Temple and Schur bounds for Cu₃Ni as a square

Sites 1, 3, 4 are Cu²⁺ (s = 1/2); site 2 is Ni²⁺ (s = 1). H = Σ J Sᵢ·Sⱼ over 4 bonds (model values, cm⁻¹):
J = 20 on 1–2, 2–3
J = 10 on 3–4
J = 8 on 1–4
Bound E(S), the lowest energy of total spin S, and find the ground state's spin.

Bounds are rounded outwards (lower ones down, upper ones up), and the squared elements w and the terms of Schur's sum are rounded up. Errors and differences come from the printed numbers.

With S(…) summing spins, H is H₀ = 20 S(1,3)·S₂ plus V = 8 S₁·S₄ + 10 S₃·S₄. If S(1,3) and S(1,2,3) have spins a and b, H₀ has Kambe's levels ε = −10 a(a+1) + 10 b(b+1) − 20. Piece by piece,
  8 S₄·S(1,3) ≥ −8×(1/2)×(1 + 1) = −8
  2 S₃·S₄ ≥ −2×(1/2)×(1/2 + 1) = −1.5
Pairs in several pieces get their full J: 8 + 2 = 10 on 3–4. So V ≥ −8 − 1.5 = −9.5.

By Weyl, a sector's nth level is at least its nth ε − 9.5; ρ is this bound for n = 2. Its first Kambe state has ⟨H⟩ = η ≥ E, where each bond of V adds J × projection factors × the dot product of the groups it joins. V's squared elements w to other states follow from 6j symbols, and only nonzero ones are listed. Temple gives E ≥ η − Σw/(ρ − η) if η < ρ. The Schur complement gives E ≥ L if L < ρ and Σ w/(ε − 9.5 − L) ≤ η − L.

S = 1/2, 3 multiplets: (a, b) = (1, 0) at ε = −40, (1, 1) at −20, (0, 1) at 0.
  η = −40 + 0 + 0 = −40, and ρ = −29.5.
  To (1, 1) at −20: w = (8 + 10)²×1/8 = 40.5
  To (0, 1) at 0: w = (8 − 10)²×1/16 = 0.25
  Temple: E ≥ −40 − 40.75/10.5 ≥ −43.89.
  Schur: L = −43.01 works, as 40.5/13.51 + 0.25/33.51 ≤ 2.998 + 0.008 = 3.006 ≤ 3.01.

S = 3/2, 3 multiplets: (a, b) = (1, 1) at ε = −20, (0, 1) at 0, (1, 2) at 20.
  η = −20 + 8×(1/4)×(1/2) + 10×(1/4)×(1/2) = −17.75, and ρ = −9.5.
  To (0, 1) at 0: w = (8 − 10)²×1/32 = 0.125
  To (1, 2) at 20: w = (8 + 10)²×5/64 < 25.32
  Temple: E ≥ −17.75 − 25.445/8.25 ≥ −20.84.
  Schur: L = −18.64 works, as 0.125/9.14 + 25.32/29.14 ≤ 0.014 + 0.869 = 0.883 ≤ 0.89.

Diagonalization certifies −42.2900 ≤ E(1/2) ≤ −42.2899. Errors from that upper end, relative to η − E ≈ −40 + 42.2899 = 2.2899, with Schur and Ritz keeping the lowest Kambe states exactly:
  Weyl: ≥ −49.5 (315%)
  Temple: ≥ −43.89 (70%)
  1 state: ≥ −43.01 (31%), ≤ −40 (100%)
  2 states: ≥ −42.2935 (0.16%), ≤ −42.278 (0.52%)
Second-order perturbation theory, −40 − 40.5/20 − 0.25/40 ≈ −42.03, is too high by 11% of η − E.

For other spins Weyl gives E(5/2) ≥ 10.5 from (1, 2). So S = 1/2 is lowest, by between −18.64 + 42.2899 = 23.6499 and −17.75 + 42.29 = 24.54 cm⁻¹.